Free energy of the spin-½ transverse-field Ising antiferromagnet on the honeycomb lattice at T = 3

The infinite honeycomb lattice has sites A and B in each cell (x,y). The bonds are A–B, A–B(−1,0), A–B(0,−1) and their translates, where a bare letter means cell 0. Each site has Pauli matrices X, Y, Z, and H is the sum of XᵢXⱼ over bonds and −4 Zᵢ over sites. Bound f = −T ln tr e^(−H/T) per site.

Bounds are rounded outwards (lower ones down, upper ones up). Gaps and their scale Δ come from the printed numbers, and Δ is rounded up.

Cover the lattice with copies of a tile of N sites. The product of their Gibbs states gives Nf ≤ −T ln tr e^(−H_tile/T) + ⟨cut bonds⟩ (Gibbs–Bogoliubov). For a lower bound, put bonds related by H's symmetries in one class, and divide each coupling in the tile by the share of its class that the tiles keep. H is then the mean of that tiling's symmetric images, and as f is concave in H, Nf is at least the scaled tile's free energy.

The tile 1 = A, 2 = B has these levels.
even number of ↓: on ↑↑, ↓↓, [−8, 1; 1, 8] gives −√65, √65
odd number of ↓: on ↑↓, ↓↑, [0, 1; 1, 0] gives −1, 1
The trace is e^(2.68742) + e^(1/3) + e^(−1/3) + e^(−2.687) ≈ 16.874, and the cut bonds average zero, so f ≤ −4.2386. Scaling 1–2 by 3 makes the trace e^(2.848001) + e^(1) + e^(−1) + e^(−2.848) ≈ 20.3974, so f ≥ −4.5232.

The tile 1 = B(0,−1), 2 = A, 3 = B, 4 = A(0,1), repeated by (1,0) and (0,2), has these levels.
even number of ↓: the characteristic polynomial has the factor E⁶ − 267E⁴ + 1299E² − 9, and the levels are −16.188, −2.225, −1, −0.083, 0.083, 1, 2.225, 16.188
odd number of ↓: −9.748, −8.665, −7.440, −6.523, 6.523, 7.440, 8.665, 9.748
With them unrounded, the trace is e^(5.396) + e^(3.25) + e^(2.89) + e^(2.48) + e^(2.17) + … ≈ 291.96, so f ≤ −4.2574. Scaling 1–2, 2–3, 3–4 by 2 makes the trace e^(5.585) + e^(3.91) + e^(3.13) + e^(2.34) + e^(1.78) + … ≈ 364.87, so f ≥ −4.4247.

These are the bounds from the most compact tiles found, with times that leave out that search.
N | bonds kept | f ≥ | f ≤ | time
2 | 1 of 3 | −4.5232 | −4.2386 | 0.01 s
4 | 3 of 6 | −4.4247 | −4.2574 | <0.01 s
6 | 6 of 9 | −4.3706 | −4.2763 | 0.01 s
10 | 11 of 15 | −4.3555 | −4.2839 | 0.6 s

Now order the sites by y, then x, then letter. Give each a shield, a few earlier sites, and let h be its bonds to earlier sites plus its field. By strong subadditivity, f is at least the mean over sites of ⟨h⟩ − T[S(site and shield) − S(shield)]. Each term alone is at least −T ln λmax(R), where R is e^(−h/T) traced over the site.
A has the earlier neighbours B(−1,0), B(0,−1), and R has eigenvalues 4.057 (×2), 4.665 (×2). Its shield then grows by B(1,−1), B(2,−1), B(3,−1).
B has the earlier neighbour A, and R = 4.206. Its shield then grows by B(1,−1), B(−1,0), B(2,−1), B(3,−1).
So −(3/2) ln(4.665 × 4.206) gives f ≥ −4.47. The Markov entropy decomposition instead minimizes that mean over density matrices that agree wherever their images under H's symmetries overlap, with shields grown to k sites. Its gap to the best tiling's f ≤ −4.2839 is given relative to Δ = 2.24, the most that the best lower bound lets f lie below −T ln 2.
k | unknown averages | f ≥ | gap/Δ | time
1 | 12 | −4.3467 | 2.8% | 0.1 s
2 | 22 | −4.3222 | 1.7% | 0.1 s
3 | 60 | −4.3164 | 1.5% | 0.2 s
4 | 392 | −4.3160 | 1.4% | 1 s
5 | 1695 | −4.3160 | 1.4% | 25 s

These are some uncertified averages in the density matrices that attain those bounds, with a dash where none of them holds the sites.
average | k = 1 | k = 2 | k = 5
⟨XX⟩ on A, B | −0.201 | −0.170 | −0.156
⟨Z⟩ on A | 0.824 | 0.835 | 0.839
⟨XX⟩ on B(−1,0), B(0,−1) | 0.410 | 0.108 | 0.035
⟨XX⟩ on A, B(1,−1) | – | −0.341 | −0.016

For comparison, the high-temperature series −T ln 2 − (35/4)T⁻¹ + (707/24)T⁻³ is no bound. It is set beside the bounds on f here.
T | k = 3 ≥ | tiles ≤ | series
12 | −9.031 | −9.015 | −9.030
6 | −5.501 | −5.473 | −5.481
3 | −4.317 | −4.283 | −3.905
3/2 | −4.115 | −4.079 | 1.855
3/4 | −4.117 | −4.069 | 57.641